A donor in a parabolic dot and a tilted magnetic field

The dot has frequency 0.25 along an axis at sin²θ = 0.64 to z, and 2 across it, and B = 0.5 lies along z. In effective atomic units and without spin, H = ½(p + A)² + 0.74x² + 2y² + 1.29125z² − 1.89xz − 1/r, with A = (−0.25y, 0.25x, 0). Enclose E, the lowest level with even parity under inversion, in the 3D continuum.

Bounds, including intermediate ones, are rounded outwards (lower ones down, upper ones up). Gaps and percentages come from the printed numbers.

Expanded, H = H₀ − 1/r with H₀ = ½p² + 0.77125x² + (65/32)y² + 1.29125z² − 1.89xz + 0.25L_z. Its normal modes have Ω⁶ − 8.3125Ω⁴ + 17.145625Ω² − 1 = 0, or Ω = 0.2451, 1.874 and 2.177. So its spectrum in the sector starts at E₀ ≈ 2.148.

By the diamagnetic inequality, 0.275(p + A)² − 1/r ≥ −0.5/0.55. The rest of H is at least 1.432, so E ≥ 0.522. Giving 0.265p² to the attraction puts its level n = 1 at −0.5/0.53. Then H₀ − 0.265p² has Ω⁶ − 3.973125Ω⁴ + 3.78366Ω² − 0.0277377 = 0, or Ω = 0.08595, 1.250 and 1.551, so it's at least 1.443. Together, E ≥ 0.499. From above, the trial function e^(−λr) with nℓ, m = 1s, 0 has ⟨H⟩ = 0.5λ² − λ + 4.09375/λ², and λ = 2 gives E ≤ 1.024.

To prove E ≥ ε, show that H − ε has no negative eigenvalue. For a share t of the kinetic energy, write H − ε = [t(p² + λ²)/2 − 1/r] + W. The bracket is diagonal in the Sturmians, which are Coulomb functions with the common exponent λ and ⟨1/r⟩ = 1. Its entries are tλn − 1, with n = radial nodes + ℓ + 1, so only the first few are negative. If W ≥ 0, then W ≥ WP(PWP)⁻¹PW for any projector P (Aronszajn), and with P on a few Sturmians that leaves a finite matrix. For one function φ, with w = ⟨s, Wφ⟩ on each Sturmian s, the determinant changes sign, so that one negative eigenvalue is lifted, if ⟨φ, Wφ⟩ + Σw²/(tλn − 1) < 0. Sturmians left out of a table have w = 0.

Take t = 0.337, λ = 2.5 and ε = 0.678. Then H₀ − 0.1685p² has Ω⁶ − 5.5533Ω⁴ + 7.5327Ω² − 0.19424 = 0, or Ω = 0.16215, 1.5046 and 1.8064, so it's at least 1.7365. That is at least ε + tλ²/2 = 1.731125, so W ≥ 0. For the single Sturmian φ with nℓ, m = 1s, 0, which L_z annihilates,
  Wφ = [1.6575/r − 3.803 + 0.77125x² + (65/32)y² + 1.29125z² − 1.89xz]φ.
The table has each operator's element between s and φ at λ = 1. By scaling, w is their sum with the weights −3.803/2.5 = −1.5212, 0.77125/2.5³ = 0.04936, 2.03125/2.5³ = 0.13, 1.29125/2.5³ = 0.08264 and −1.89/2.5³ = −0.12096, plus 1.6575 for s = φ.
s (nℓ, m) | overlap | x² | y² | z² | xz | w | tλn − 1 | w²/(tλn − 1)
1s, 0 | 1 | 1 | 1 | 1 | 0 | 0.39830 | −0.1575 | −1.0073
2s, 0 | −√2/2 | −3√2/2 | −3√2/2 | −3√2/2 | 0 | 0.51986 | 0.685 | 0.39453
3s, 0 | 0 | √3 | √3 | √3 | 0 | 0.45380 | 1.5275 | 0.13482
3d, 2 | 0 | 3/2 | −3/2 | 0 | 0 | −0.12096 | 1.5275 | 0.0095786
3d, 1 | 0 | 0 | 0 | 0 | −3/2 | 0.18144 | 1.5275 | 0.021552
3d, 0 | 0 | −√6/2 | −√6/2 | √6 | 0 | −0.017244 | 1.5275 | 1.95e-4
3d, −1 | 0 | 0 | 0 | 0 | 3/2 | −0.18144 | 1.5275 | 0.021552
3d, −2 | 0 | 3/2 | −3/2 | 0 | 0 | −0.12096 | 1.5275 | 0.0095786
4s, 0 | 0 | −1/2 | −1/2 | −1/2 | 0 | −0.13100 | 2.37 | 0.0072409
4d, 2 | 0 | −√6/4 | √6/4 | 0 | 0 | 0.049382 | 2.37 | 0.00103
4d, 1 | 0 | 0 | 0 | 0 | √6/4 | −0.074073 | 2.37 | 0.00232
4d, 0 | 0 | 1/2 | 1/2 | −1 | 0 | 0.0070400 | 2.37 | 2.09e-5
4d, −1 | 0 | 0 | 0 | 0 | −√6/4 | 0.074073 | 2.37 | 0.00232
4d, −2 | 0 | −√6/4 | √6/4 | 0 | 0 | 0.049382 | 2.37 | 0.00103
The last column and ⟨φ, Wφ⟩ = 0.39830 add up to −0.0032 < 0. That lifts the bracket's only negative entry, so E ≥ 0.678.

Now P takes all Sturmians with n ≤ N. The upper bound is Rayleigh–Ritz's in the same shells, with its own λ, and both are checked in interval arithmetic.
N | functions | λ | t | lower | upper | gap/binding | seconds, given λ
1 | 1 | 2.4 | 0.356 | 0.684 | 1.03 | 0.25 | 0.02
2 | 2 | 3.5 | 0.198 | 0.704 | 0.88 | 0.13 | 0.02
3 | 8 | 2.5 | 0.326 | 0.730 | 0.777 | 0.034 | 0.02
5 | 29 | 3 | 0.246 | 0.7444 | 0.7518 | 0.0053 | 0.04
7 | 72 | 3 | 0.246 | 0.74736 | 0.74832 | 6.9e-4 | 0.07
10 | 190 | 4 | 0.153 | 0.747945 | 0.748008 | 4.5e-5 | 0.3
14 | 504 | 4 | 0.153 | 0.7479711 | 0.7479737 | 1.9e-6 | 4
With E₀ ≈ 2.148203495, the binding energy obeys 1.4002297 ≤ E₀ − E ≤ 1.4002324, and relative gaps use its lower end. The earlier lower bounds fall short of the best upper one by 16% (diamagnetic inequality), 18% (shared kinetic energy) and 5.0% (one-function projection). For a host like InAs (mass 0.023, permittivity 15) the energy unit is 2.78 meV, so this level lies about 3.89 meV below E₀ at 0.276 T.

Keeping only the lowest angular momenta, at N = 10 and the same λ, with t searched afresh:
max ℓ | its weight in ψ at N = 14 (uncertified) | lower | upper
0 | 0.96032 | 0.721 | 0.845
2 | 0.03697 | 0.7452 | 0.759
4 | 0.00245 | 0.74760 | 0.7494
6 | 2.3e-4 | 0.747906 | 0.74818

The best Ritz function's moments (uncertified), with the first trial's in brackets, are ⟨1/r⟩ ≈ 1.73 (2.00), ⟨x²⟩ ≈ 0.338 (0.250), ⟨y²⟩ ≈ 0.194 (0.250), ⟨z²⟩ ≈ 0.277 (0.250), ⟨xz⟩ ≈ 0.108 (0) and ⟨L_z⟩ ≈ −0.0137 (0).

Other levels, bounded the same way:
sector | level | lower | upper | level − E ≥ | ≤
odd ℓ | 1 | 1.8005 | 1.8076 | 1.0525 | 1.0597

The sector's lowest level of H + gz² is concave in g, and its slope is the mean ⟨z²⟩. So the chords between lower bounds at ±g and E ≤ 0.7479737 enclose that mean.
g | lower at g | lower at −g | mean ≥ | ≤
0.009 | 0.7504599 | 0.7454648 | 0.2762 | 0.2788
0.0009 | 0.7482210 | 0.7477184 | 0.2747 | 0.2837
0.00009 | 0.7479960 | 0.7479432 | 0.247 | 0.339